Closed-walk bounds for the Γ-matrix Kitaev model on a bond-depleted square lattice, K = (1, 1, 1, 1)

Spins 3/2, each with five anticommuting Hermitian matrices Γ that square to 1, sit on an infinite square lattice with 1/4 of its bonds removed. Its 2D cell has four sites (A1, A2, B1, B2), and A1(1,0) is A1 shifted by (1,0) cells. Each cell's six bonds form four symmetry classes:
class 1, K₁ = 1: A1–A1(1,0), A2–A2(1,0) (making chains)
class 2, K₂ = 1: A1–B2, A2–B1 (making dimers)
class 3, K₃ = 1: A1–A2 (making dimers)
class 4, K₄ = 1: B1–B2(0,1) (making dimers)
A site uses a different Γ for each of its bonds in H = Σ K ΓᵢΓⱼ. Bound the ground-state energy per site, e, without assuming a flux sector.

Bounds are rounded outwards (lower ones down, upper ones up), and any percentage after “over” down. Gaps come from the printed bounds.

Kitaev's mapping turns H into free Majorana fermions with conserved bond signs uᵢⱼ = −uⱼᵢ = ±1. For the best signs, e = −⟨|ε|⟩/2, averaged over the eigenvalues ε of Mᵢⱼ = iKuᵢⱼ. Row sums show |ε| ≤ 4. The moments μₙ = ⟨εⁿ⟩ count closed walks, and odd loops cancel against their reverses. Let w₁, w₂, w₃, w₄ be the mean product of iu around these loops, from −1 (π flux) to 1:
w₁: A1–A2–A2(1,0)–A1(1,0), one square a cell
w₂: A1–A2–A2(1,0)–A2(2,0)–A1(2,0)–A1(1,0), one hexagon a cell
w₃: A1–A2–A2(1,0)–A2(2,0)–A2(3,0)–A1(3,0)–A1(2,0)–A1(1,0), one octagon a cell
w₄: A1–B2–B1(0,−1)–A2(0,−1)–A2(1,−1)–B1(1,−1)–B2(1,0)–A1(1,0), one octagon a cell
With ΣK² = 4 at A1 and 2 at B1,
  μ₂ = 3
  μ₄ = 17 + 2w₁
  μ₆ = 120 + 36w₁ + 3w₂
  μ₈ = 939 + 472w₁ + 76w₂ + 4w₃ + 4w₄

Cauchy–Schwarz gives e ≥ −√μ₂/2 ≥ −0.8661. An even polynomial that touches t = |ε| from above at 1 and 5/2 uses more:
  1475 + 2211t² − 272t⁴ + 16t⁶ − 3430t = (t − 1)²(2t − 5)²(59 + 28t + 4t²) ≥ 0.
Averaging gives 3430⟨|ε|⟩ ≤ 5404 + 32w₁ + 48w₂, which is at most 5484, at w₁ = 1 and w₂ = 1. So e ≥ −1371/1715 > −0.7995.

For a trial sector, take u = 1 along each bond as listed, but −1 on A2–A2(1,0) and A1–B2, repeated in every cell. Then w₁ = −1, w₂ = 1, w₃ = −1 and w₄ = −1, and this sector has μ₄ = 15 and μ₆ = 87. Hölder's inequality gives e ≤ −√(μ₂³/μ₄)/2 ≤ −0.6708, and polynomials under |ε| of degree 8, 12, 16 and 60 give −0.7389, −0.7658, −0.7717 and −0.7777. An uncertified band sum is −0.7779.

Any even polynomial above |ε| on [0, 4] bounds e from below once every loop is given its worst flux. A linear program picks one of each degree, and Sturm's theorem checks it. The last two columns describe the uncertified optimum, and like the gap they use the loop relations.
degree | loop types | e ≥ | with loop relations | relative gap to −0.7777 | touches at t | w₁, w₂, w₃, w₄
2 | 0 | −0.8661 | −0.8661 | 11% | 1.7 | –
4 | 1 | −0.8379 | −0.8379 | 7.7% | 1.6, 4.0 | −1
6 | 2 | −0.7908 | −0.7908 | 1.7% | 1.1, 2.5 | −0.74, 1
8 | 4 | −0.7876 | −0.7876 | 1.3% | 1.0, 2.4, 4.0 | −1, 1, −1, −1
10 | 8 | −0.7837 | −0.7821 | 0.57% | 0.9, 2.1, 2.7 | −0.95, 1, −0.95, −1
12 | 17 | −0.7830 | −0.7814 | 0.48% | 0.8, 1.9, 2.6, 4.0 | −1, 1, −1, −1
14 | 42 | −0.7826 | −0.7804 | 0.35% | 0.8, 1.7, 2.4, 2.8 | −0.99, 1, −0.99, −1
16 | 111 | −0.7826 | −0.7801 | 0.31% | 0.8, 1.6, 2.4, 2.7, 4.0 | −0.99, 1, −0.99, −1
Loops of types 1 and 2 merge into one of type 3, whose sign is their product. That relation requires −w₁ + w₂ + w₃ ≤ 1. Without the relations, the optimum at degree 12 has w₁ = −1, w₂ = 1 and w₃ = 1, which makes the left side 3.

The best lower bound is the table's entry for degree 16 with loop relations, from a separate polynomial that isn't printed. So −0.7801 ≤ e ≤ −0.7777. At degree 16 with the loop relations, w₁ ≥ −0.77 would force e ≥ −0.7775, so over 88% of those squares have π flux; and w₂ ≤ 0.69 would force e ≥ −0.7775, so over 84% of those hexagons have zero flux; and w₃ ≥ −0.54 would force e ≥ −0.7775, so over 77% of those octagons have π flux. Only w₁, w₂ and w₃ were tested in this way.